Two-dimensional H in an anisotropic trap, odd in x: a lower bound from the local energy, built term by term

An electron moves in the xz plane at distance r from a charge 1 fixed at the origin, and at distance ρ from the z axis. A harmonic trap centred on the origin has frequency 1 along z and 3 across. E is the lowest level that is odd in x. In atomic units
  H = −∇²/2 + V, with V = −1/r + 9ρ²/2 + z²/2.
A large variational calculation gives E ≈ 3.60238 (computed). The task is to prove a lower bound without a basis set.

The configurations are 0 ≤ ρ ≤ r, and V = −1/r + r²/2 + 4ρ². The lowest state is unique and has no nodes beyond those that its symmetry forces, so it is χ times a function of r and ρ², where χ = x. As ∇²χ = 0, ∇²(χf) = χΔf, where Δf = ∇²f + 2∇χ·∇f/χ. Then, off the axis,
  |∇r|² = 1, |∇ρ|² = 1, ∇r·∇ρ = ρ/r, Δr = 3/r, Δρ = 2/ρ.

The local energy of φ = χ exp(−S) is
  W = Hφ/φ = V + ΔS/2 − |∇S|²/2.
For any state ψ of this form, integration by parts gives ⟨ψ|H − W|ψ⟩ = ∫|∇ψ − ψ∇φ/φ|²/2 ≥ 0, so E ≥ inf W (Barta's inequality). Here S must be finite inside the region. It may have cusps, but no kink across a line, which would add a delta function to W. W is concave in the coefficients of S, so optimizing them is a convex problem with one constraint for each configuration, and only a few constraints are active. Adding a multiple of f to S changes W at the rate Δf/2 − ∇S·∇f. It can raise the best bound by at most its coefficient times the sum of these rates, weighted by the active constraints' Lagrange multipliers. Limits are for ε → 0⁺. Where W diverges, the constraint is that its leading coefficient is not negative, and the rates are those of that coefficient. The rates use the printed coefficients. Multipliers and optimized values are only computed. The multipliers add up to 1, apart from those where W diverges, and negligible ones are left out. “Proved” means that W ≥ the bound, with its denominators cleared, was verified rigorously for all configurations by Bernstein subdivision. Proved bounds are rounded down, and the gaps and their percentages come from the bounds and E as printed.

Start with S = αr, for which
  W = (3α − 2)/(2r) − α²/2 + r²/2 + 4ρ².
With α = 1.4, E ≥ 0.6 is proved, which leaves a gap of 3.0 to the computed E.
At the optimum, the active constraint is:
  (1) r = 1.05, ρ = 0 (along the axis): W = −α²/2 + 10α/7 − 6739/16800, multiplier 1
Constraint (1) lies on ρ = 0, where
  W = (3α − 2)/(2r) − α²/2 + r²/2.

Each new term comes from a scan of simple ones, with constants sized from the variational wave function. Every candidate in turn is added, with all the coefficients roughly optimized, and one is picked by how much of the gap it closes, with a penalty for a long Δf. The other candidates shown are sampled afterwards, favouring those that gain, but leaving out any that beat it or nearly tie. Pairs of the candidates shown are tried too, though some may be skipped. A pair is kept only if it looks clearly better than those tried that include the term picked and have no tiny coefficient. The search also tries dropping a term that it added earlier, or changing any constant in it. These tries are reported only when they are adopted.

Round 1. About 80 candidates are tried for a term βf, including these:
  f = rρ²/(0.3 + r), Δf = 6r/(0.3 + r) + 7ρ²/(r(0.3 + r)) − 9ρ²/(0.3 + r)² + 2rρ²/(0.3 + r)³.
  f = ln(1 + ρ²), Δf = 6/(1 + ρ²) − 4ρ²/(1 + ρ²)².
  f = ρ²/(1 + ρ²), Δf = −2(ρ² − 3)/(1 + ρ²)³.
  f = ρ⁴/(1 + r)³, Δf = 20ρ²/(1 + r)³ − 33ρ⁴/(r(1 + r)⁴) + 12ρ⁴/(1 + r)⁵.
  f = rρ²/(1 + r²), Δf = 6r/(1 + r²) + 7ρ²/(r(1 + r²)) − 20rρ²/(1 + r²)² + 8r³ρ²/(1 + r²)³.
With all the coefficients optimized again:
  f | rate at (1) | best β | bound
  rρ²/(0.3 + r) | 2.3 | 1.3 | 3.25
  ln(1 + ρ²) | 3 | 0.90 | 2.64
  ρ²/(1 + ρ²) | 3 | 1.1 | 2.31
  ρ⁴/(1 + r)³ | 0 | no gain (meaning under about 1% of what is left to gain)
  rρ²/(1 + r²) | 1.5 | 1.7 | 2.99
Keep rρ²/(0.3 + r), so that S = αr + βrρ²/(0.3 + r).
With β = 1.3 and α = 1.1, E ≥ 3.23 is proved, which leaves a gap of 0.37.
At the optimum, the active constraints are:
  (1) r = 0.59, ρ = 0 (along the axis): multiplier 0.51
  (2) r = 0.92, ρ = 0.92 (perpendicular to the axis): multiplier 0.49
Constraint (2) lies on r = ρ, where
  W = (3α − 2)/(2ρ) + 9ρ²/2 + 13βρ/(2(0.3 + ρ)) − 9βρ²/(2(0.3 + ρ)²) + βρ³/(0.3 + ρ)³ − (α + 3βρ²/(0.3 + ρ) − βρ³/(0.3 + ρ)²)²/2.

Round 2. About 70 candidates are tried for a term γf, including these:
  f = r(r² − ρ²)/(1 + r), Δf = (9r² − 7ρ² + 9r³ − 5rρ² + 2r⁴)/(r(1 + r)³).
  f = ρ⁴/(1 + r)⁴, Δf = 20ρ²/(1 + r)⁴ − 44ρ⁴/(r(1 + r)⁵) + 20ρ⁴/(1 + r)⁶.
  f = r²ρ²/(0.3 + r²), Δf = 6r²/(0.3 + r²) + 16ρ²/(0.3 + r²) − 24r²ρ²/(0.3 + r²)² + 8r⁴ρ²/(0.3 + r²)³.
  f = ln(2 + r²), Δf = 8/(2 + r²) − 4r²/(2 + r²)².
  f = ln(0.3 + r² − ρ²), Δf = 2/(0.3 + r² − ρ²) − 4r²/(0.3 + r² − ρ²)² + 4ρ²/(0.3 + r² − ρ²)².
With all the coefficients optimized again:
  f | rates at (1), (2) | weighted sum | best γ | bound
  r(r² − ρ²)/(1 + r) | 0.47, 0.48 | 0.47 | 0.45 | 3.44
  ρ⁴/(1 + r)⁴ | 0, −0.26 | −0.13 | −1.1 | 3.36
  r²ρ²/(0.3 + r²) | 1.6, −2.2 | −0.26 | −0.28 | 3.28
  ln(2 + r²) | 1.0, −0.82 | 0.11 | 0.83 | 3.33
  ln(0.3 + r² − ρ²) | −2.1, 3.3 | 0.55 | 0.020 | 3.25
Keep r(r² − ρ²)/(1 + r), so that S = αr + βrρ²/(0.3 + r) + γr(r² − ρ²)/(1 + r).
With γ = 0.45, β = 1.36 and α = 1.01, E ≥ 3.439 is proved, which leaves a gap of 0.16.
At the optimum, the active constraints are:
  (1) r = 0.55, ρ = 0 (along the axis): multiplier 0.57
  (2) r = 1.03, ρ = 1.03 (perpendicular to the axis): multiplier 0.38
  (3) r = 2.3, ρ = 0 (along the axis): multiplier 0.05

Round 3. About 70 candidates are tried for a term δf, including these:
  f = ρ²/(r(0.3 + r)), Δf = 6/(r(0.3 + r)) − 5ρ²/(r³(0.3 + r)) − 5ρ²/(r²(0.3 + r)²) + 2ρ²/(r(0.3 + r)³).
  f = (r² − ρ²)/(0.3 + r²), Δf = 2/(0.3 + r²) − 16r²/(0.3 + r²)² + 16ρ²/(0.3 + r²)² + 8r⁴/(0.3 + r²)³ − 8r²ρ²/(0.3 + r²)³.
  f = ln(0.3 + r), Δf = 3/(r(0.3 + r)) − 1/(0.3 + r)².
  f = ρ²/(0.3 + r)², Δf = 6/(0.3 + r)² − 14ρ²/(r(0.3 + r)³) + 6ρ²/(0.3 + r)⁴.
With all the coefficients optimized again:
  f | rates at (1), (2), (3) | weighted sum | best δ | bound
  ρ²/(r(0.3 + r)) | 6.4, −1.2, 0.50 | 3.2 | 0.037 | 3.541
  (r² − ρ²)/(0.3 + r²) | −4.5, 0.73, −0.65 | −2.3 | −0.045 | 3.504
  ln(0.3 + r) | 1.05, −1.76, −0.851 | −0.11 | −0.11 | 3.452
  ρ²/(0.3 + r)² | 4.2, −1.3, 0.44 | 1.9 | 0.060 | 3.520
Keep ρ²/(r(0.3 + r)), so that S = αr + βrρ²/(0.3 + r) + γr(r² − ρ²)/(1 + r) + δρ²/(r(0.3 + r)).
With δ = 0.037, γ = 0.48, β = 1.4 and α = 0.865, E ≥ 3.538 is proved, which leaves a gap of 0.064.
At the optimum, the active constraints are:
  (1) r = 0.77, ρ = 0.77 (perpendicular to the axis): multiplier 0.74
  (2) r = 0.47, ρ = 0 (along the axis): multiplier 0.18
  (3) r = 0.34, ρ = 0.34 (perpendicular to the axis): multiplier 0.07
  (4) r = 5, ρ = 0 (along the axis): multiplier 0.01

Round 4. Try other constants in the term r(r² − ρ²)/(1 + r), written as r(r² − ρ²)/(k + r):
  k = 0.2: 3.529
  k = 0.5: 3.560
  k = 3: 3.433
  k = 5: 3.395
Keep k = 0.5, so that S = αr + βrρ²/(0.3 + r) + γr(r² − ρ²)/(0.5 + r) + δρ²/(r(0.3 + r)).
With δ = 0.046, γ = 0.43, β = 1.42 and α = 0.856, E ≥ 3.558 is proved, which leaves a gap of 0.044.
At the optimum, the active constraints are:
  (1) r = 0.92, ρ = 0 (along the axis): multiplier 0.44
  (2) r = 1.04, ρ = 1.04 (perpendicular to the axis): multiplier 0.39
  (3) r = 0.28, ρ = 0.28 (perpendicular to the axis): multiplier 0.17

Round 5. About 70 candidates are tried for a term ηf, including these:
  f = r(r² − ρ²)/(2 + r), Δf = 9r/(2 + r) − 7ρ²/(r(2 + r)) − 9r²/(2 + r)² + 9ρ²/(2 + r)² + 2r³/(2 + r)³ − 2rρ²/(2 + r)³.
  f = ρ⁴/(0.3 + r)², Δf = 20ρ²/(0.3 + r)² − 22ρ⁴/(r(0.3 + r)³) + 6ρ⁴/(0.3 + r)⁴.
  f = ρ⁴/(r³(2 + r)), Δf = 20ρ²/(r³(2 + r)) − 21ρ⁴/(r⁵(2 + r)) − 5ρ⁴/(r⁴(2 + r)²) + 2ρ⁴/(r³(2 + r)³).
  f = ρ⁴/(2 + r)⁴, Δf = 20ρ²/(2 + r)⁴ − 44ρ⁴/(r(2 + r)⁵) + 20ρ⁴/(2 + r)⁶.
  f = (r² − ρ²)²/r², Δf = −4 + 20ρ²/r² − 16ρ⁴/r⁴.
With all the coefficients optimized again:
  f | rates at (1), (2), (3) | weighted sum | best η | bound
  r(r² − ρ²)/(2 + r) | −0.13, 0.34, 0.12 | 0.096 | 0.071 | 3.564
  ρ⁴/(0.3 + r)² | 0, −3.3, 0.98 | −1.1 | −0.027 | 3.584
  ρ⁴/(r³(2 + r)) | 0, −1.1, −1.8 | −0.74 | −0.023 | 3.574
  ρ⁴/(2 + r)⁴ | 0, −0.072, 0.018 | −0.025 | −1.2 | 3.585
  (r² − ρ²)²/r² | −4.7, 0, 0 | −2.1 | −0.018 | 3.582
Keep ρ⁴/(2 + r)⁴, so that S = αr + βrρ²/(0.3 + r) + γr(r² − ρ²)/(0.5 + r) + δρ²/(r(0.3 + r)) + ηρ⁴/(2 + r)⁴.
With η = −1.2, δ = 0.0386, γ = 0.444, β = 1.449 and α = 0.846, E ≥ 3.5847 is proved, which leaves a gap of 0.018.

In all, S = 0.846r + 1.449rρ²/(0.3 + r) + 0.444r(r² − ρ²)/(0.5 + r) + 0.0386ρ²/(r(0.3 + r)) − 1.2ρ⁴/(2 + r)⁴
gives E ≥ 3.5847. The gap is 0.59% of the first one. Optimized, all the terms give 3.5854, and leaving out one that was added earlier would give:
  without rρ²/(0.3 + r): 1.96
  without r(r² − ρ²)/(0.5 + r): 3.35
  without ρ²/(r(0.3 + r)): 3.474